The fourth gap of the optical superlattice −2.5 cos 2x − 3 cos 4x − 2 cos 8x

An atom on the infinite line has H = −d²/dx² + V with V = −2.5 cos 2x − 3 cos 4x − 2 cos 8x, of period π, in recoil units. Bound the gap between bands 4 and 5.

Bounds are rounded outwards (lower ones down, upper ones up). Percentages, and bounds on the gap for this V, come from the printed numbers.

V is even, so by Floquet theory gap n lies between the levels aₙ and bₙ that grow out of cos nx and sin nx. Here they are a₄ and b₄, of period π. Adding the amplitudes gives V ≥ v = −7.5.

a₄ is the third level among 1, cos 2x, cos 4x, …, where
V × 1 = −2.5 cos 2x − 3 cos 4x − 2 cos 8x
V cos 2x = −1.25 − 1.5 cos 2x − 1.25 cos 4x − 2.5 cos 6x − cos 10x
V cos 4x = −1.5 − 1.25 cos 2x − cos 4x − 1.25 cos 6x − 1.5 cos 8x − cos 12x
Twice the mean of f(H − E)g, for f and g up to cos 4x, is the matrix

  [−2E, −2.5, −3]
  [−2.5, 2.5 − E, −1.25]
  [−3, −1.25, 15 − E]

At E = 15.38 its pivots in Gaussian elimination (exact in sign) are −30.8, −12.7 and −0.00755. As three are negative, min–max gives a₄ < 15.38. On the omitted waves H − E ≥ q² + v − E, where q ≥ 6 is the wave number. So the Schur complement is at least the matrix minus Σ uuᵀ/(q² + v − E), with u each wave's column of couplings. For the lower bound take E = 15.24:

omitted | u | denominator
cos 6x | (0, −2.5, −1.25) | 36 − 7.5 − 15.24 = 13.26
cos 8x | (−2, 0, −1.5) | 64 − 7.5 − 15.24 = 41.26
cos 10x | (0, −1, 0) | 100 − 7.5 − 15.24 = 77.26
cos 12x | (0, 0, −1) | 144 − 7.5 − 15.24 = 121.26

The entries that change are
(1, 1): −30.48 − 4/41.26 ≈ −30.57695
(1, 3): −3 − 3/41.26 ≈ −3.07271
(2, 2): −12.74 − 6.25/13.26 − 1/77.26 ≈ −13.22429
(2, 3): −1.25 − 3.125/13.26 ≈ −1.48567
(3, 3): −0.24 − 1.5625/13.26 − 2.25/41.26 − 1/121.26 ≈ −0.42061

The pivots become −30.6, −13.0 and 0.00521. As only two are negative, a₄ ≥ 15.24.

b₄ is the second level among sin 2x, sin 4x, sin 6x, …, where
V sin 2x = 1.5 sin 2x − 1.25 sin 4x − 0.5 sin 6x − sin 10x
V sin 4x = −1.25 sin 2x + sin 4x − 1.25 sin 6x − 1.5 sin 8x − sin 12x
V sin 6x = −0.5 sin 2x − 1.25 sin 4x − 1.25 sin 8x − 1.5 sin 10x − sin 14x
Up to sin 6x the matrix is

  [5.5 − E, −1.25, −0.5]
  [−1.25, 17 − E, −1.25]
  [−0.5, −1.25, 36 − E]

At E = 17.06 its pivots are −11.6, 0.0752 and −0.0668. As two are negative, b₄ < 17.06. For the lower bound take E = 16.98:

omitted | u | denominator
sin 8x | (0, −1.5, −1.25) | 64 − 7.5 − 16.98 = 39.52
sin 10x | (−1, 0, −1.5) | 100 − 7.5 − 16.98 = 75.52
sin 12x | (0, −1, 0) | 144 − 7.5 − 16.98 = 119.52
sin 14x | (0, 0, −1) | 196 − 7.5 − 16.98 = 171.52

The entries that change are
(1, 1): −11.48 − 1/75.52 ≈ −11.4932
(1, 3): −0.5 − 1.5/75.52 ≈ −0.5199
(2, 2): 0.02 − 2.25/39.52 − 1/119.52 ≈ −0.0453
(2, 3): −1.25 − 1.875/39.52 ≈ −1.2974
(3, 3): 19.02 − 1.5625/39.52 − 2.25/75.52 − 1/171.52 ≈ 18.9448

The pivots become −11.5, 0.0906 and 1.98. As only one is negative, b₄ ≥ 16.98.

So 1.6 ≤ b₄ − a₄ ≤ 1.82. With other numbers of waves in each sector:

waves | a₄ | b₄ | uncertainty/gap | time
3 | [15.24, 15.38] | [16.989, 17.060] | 12% | 2 ms
4 | [15.268, 15.322] | [16.9983, 17.0075] | 3.7% | 2 ms
5 | [15.2748, 15.2837] | [16.9983, 17.0075] | 1.1% | 2 ms
6 | [15.2748, 15.2836] | [16.998869, 16.998912] | 0.51% | 2 ms
7 | [15.275350, 15.275379] | [16.9988703, 16.9988799] | 0.0022% | 2 ms
8 | [15.2753509, 15.2753582] | [16.99887065, 16.99887086] | 0.00044% | 3 ms

The gap therefore lies in [1.72351245, 1.72351996].

Perturbatively, a₄ − b₄ is about twice the amplitude for scattering from wave number −4 to 4. Keeping only forward steps:
−4 → −2 → 0 → 2 → 4: (−1.25)×(−1.25)×(−1.25)×(−1.25)/(12×16×12) ≈ 0.00106
−4 → −2 → 0 → 4: (−1.25)×(−1.25)×(−1.5)/(12×16) ≈ −0.0122
−4 → −2 → 2 → 4: (−1.25)×(−1.5)×(−1.25)/(12×12) ≈ −0.0163
−4 → 0 → 2 → 4: (−1.5)×(−1.25)×(−1.25)/(16×12) ≈ −0.0122
−4 → 0 → 4: (−1.5)×(−1.5)/16 ≈ 0.141
−4 → 4: −1
Twice their sum is about −1.80, which is 1.04 times the true value.

Changing one amplitude:

amplitude of cos 8x | a₄ − b₄
2 | [2.11, 2.12]
0 | [0.197, 0.198]
−1 | [−0.764, −0.763]
−2 | [−1.73, −1.72]
−4 | [−3.65, −3.64]
−6 | [−5.57, −5.56]

The change of sign proves that gap 4 closes for some amplitude between −1 and 0.